The saturation field of the periodic Anderson model on the rectangular lattice

Spin-½ electrons move on an infinite two-dimensional lattice. Each site i also has a second orbital, labelled i′. The bond vectors, in the lattice basis, are of two types:
  α (chains): (1,0), with t = 1
  β (between chains): (0,1), with t = 0.3
Each site has four bonds.

  H = −Σ_bonds t T_ij + Σ_sites [U₂ d_i′ + ε′ n_i′ − v T_ii′],

with T_ij = Σ_σ (c†_iσ c_jσ + h.c.), n_i = n_i↑ + n_i↓ and d_i = n_i↑ n_i↓. Here U₂ = 8, ε′ = −4 and v = 0.5. There are n = 2 electrons per site. A field adds −ω times the total Sᶻ. What is the least ω = ω_c at which the state with all spins up is a ground state?

Bounds are rounded outwards (lower ones down, upper ones up), and Lanczos's values of Δ up. Percentages come from the printed bounds.

A lower bound on ω_c. The polarized state cannot hop, and is an eigenstate of H with energy −4 per site. If one flipped spin changes H by Δ, a dilute gas of them wins for ω < −Δ. Apply S⁻_i, summed over the cells R with phase exp(ik·R) at k = (π, π). Lanczos's recursion from this state has the diagonal elements 0, 100/461, ≈0.92791, ≈1.0779, ≈1.4453 and squared couplings 9.22, ≈7.9095, ≈11.384, ≈10.771. Numbers marked ≈ are rounded from exact fractions, which the later steps use. Two vectors give Δ = 50/461 − √(2500/212521 + 9.22) ≤ −2.9299, and further ones −3.8415, −4.3653 and −4.6617.
A larger basis has every configuration, up to translation, that H reaches in a few steps from a flip within one site. With 148 of them, the lowest Δ is about −0.275 at k = (0, 0), −0.936 at (0, π/2), −1.263 at (0, π), −4.184 at (2π/3, 2π/3), −3.889 at (π, 0), −4.513 at (π, π/2) and −4.815 at (π, π). At k = (π, π) the proved bounds are:
steps | configurations | ω_c is at least
1 | 16 | 3.0441
2 | 44 | 4.0870
3 | 88 | 4.5712
4 | 148 | 4.8146
6 | 316 | 5.0359
9 | 688 | 5.1569
10 | 844 | 5.1773
The flip can also fall apart. A hole at k = (π, π) changes H by at most −2.6376, and a distant down electron at k = (0, 0) by at most −2.6376, so ω_c ≥ 5.2752, which is better.

An upper bound. Spread the terms of one cell of H − ωSᶻ over equivalent places in a cluster operator h, or in several (I, II, …). The whole is then a positive sum of symmetric copies of these, so if all spins up is lowest in each, it is an exact ground state. The table has the least ω for which this was proved, with each type of term's total shared equally and with the shares optimized. In equal sharing, each of several clusters counts once for every symmetric copy that it has per cell. Sites are named by position, so 10 is the site at (1,0).
row | sites | bonds | equal weights | optimized | excess over 5.2752 | seconds
(a) | 00 10; 00 01 | 1α; 1β | 8.063 | 5.276 | 0.015% | 0.2
(b) | 00 01 10 | 1α 1β | 6.335 | 5.276 | 0.015% | 0.4
(c) | 00 01 10 11 | 2α 2β | 5.276 | 5.276 | 0.015% | 6
(d) | 01 10 11 21 | 2α 1β | 6.216 | 5.276 | 0.015% | 13

Row (a), with sites numbered from 1 as listed, has bonds α 12 in I and β 12 in II. At ω = 5.28, take
  h on I = −0.25(T_11′ + T_22′)/2 − T_12 + 3.996(d_1′ + d_2′)/2 − 1.998(n_1′ + n_2′)/2 − 4.04(Sᶻ_1 + Sᶻ_2)/2 − 2.635(Sᶻ_1′ + Sᶻ_2′)/2.
  h on II = −0.25(T_11′ + T_22′)/2 − 0.3 T_12 + 4.004(d_1′ + d_2′)/2 − 2.002(n_1′ + n_2′)/2 − 1.24(Sᶻ_1 + Sᶻ_2)/2 − 2.645(Sᶻ_1′ + Sᶻ_2′)/2.
All spins up has −5.3355 and −3.9445. With Sᶻ lower by ½, 1, 3/2, … the lowest levels exceed that by about 0.0006, 0.001, 1.29, 1.32, 2.59, 2.64, 4.66, 6.68 on I; 0.0006, 0.001, 0.60, 1.19, 1.93, 2.53, 3.26, 3.89 on II. So ω_c ≤ 5.28. The table's 5.276 has a separate certificate, not shown, with less rounded coefficients.

Once optimized, all rows tie. Result: 5.2752 ≤ ω_c ≤ 5.276. So no larger complex can lie more than 0.0008 per flip below the best of the trial states. The upper bound comes from the separate certificate for row (a).